Sharing out the kinetic energy in BeH₄⁷⁺ as a piece of the body-centred cubic lattice

Nuclei 1–5, of charges 1, 1, 4, 1, 1, are fixed at (0,0,1), (0,2,1), (1,1,0), (2,0,1) and (2,2,1), in units of 1.5/√3. An electron in ℝ³, at distances r₁, …, r₅ from them, has H = −½Δ − 1/r₁ − 1/r₂ − 4/r₃ − 1/r₄ − 1/r₅ in atomic units. How well do fragments of fewer than 5 nuclei bound its ground energy E from below?

Bounds are rounded outwards (lower ones down, upper ones up). Gaps, and the percentages of them closed, come from the printed bounds.

The point group C₄v makes the sites within {1,2,4,5} equivalent. The distances are
site | to 1 | to 2 | to 3 | to 4 | to 5
1 | 0 | 1.73 | 1.5 | 1.73 | 2.45
3 | 1.5 | 1.5 | 0 | 1.5 | 1.5

If H is an average of Hamiltonians with charges on fewer sites, E is at least the average of their ground energies, since H's ground state is a trial state for each of these fragments. If each fragment's weight is shared among its images under C₄v, it's enough to match the total charges 4 on {1,2,4,5} and 4 on {3}. Single atoms do best with charge 8 each and the weights 1/2 and 1/2, which gives E ≥ −32. For more sites, a search with linear programs picks weights, and charges in steps of 0.5. Pairs are certified in spheroidal coordinates, larger fragments by Birman–Schwinger.

With nearest-neighbour pairs:
−½Δ − 4/r₁ − 4/r₃ (sites 1.5 apart) ≥ −10.86, weight 1
Its images average to H, so E ≥ −10.86.

With all pairs allowed, the search finds nothing better than −10.86.

With triples allowed, the search finds nothing better than −10.86.

With quadruples allowed, the search finds nothing better than −10.86.

All 5 nuclei together, with 17 Sturmian shells each, give −10.708 ≤ E ≤ −10.629 in 3.5 s. Gaps are measured from −10.629.
fragments | site sets tried | lower | gap/(−E) | previous gap closed | added time
atoms | 2 | −32 | 201% | – | –
nearest-neighbour pairs | 1 | −10.86 | 2.2% | 99% | 0.1 s
all pairs | 3 | −10.86 | 2.2% | 0% | 0.2 s
triples | 3 | −10.86 | 2.2% | 0% | 3.4 s
quadruples | 2 | −10.86 | 2.2% | 0% | 5.8 s

By weight, the chosen pairs are 1.50 apart, against 1.78 over all 10 pairs. Searching again without one pair and its equivalents takes −10.86 to −18.82 for {1,3}. The pair bound lets each fragment choose its own state, with these uncertified moments:
state | ⟨−½Δ⟩ | ⟨1/r⟩ at 1,2,4,5 | ⟨1/r⟩ at 3
{1,3}, charges 4, 4 | 7.34 | 2.27 | 2.27
all 5 | 8.0 | 0.671 | 3.99

The nuclei repel by at least 13.79, so the −10.86 from nearest-neighbour pairs, unlike the atoms' bound, puts this geometry above −8, the energy of Be³⁺ and 4 distant bare nuclei.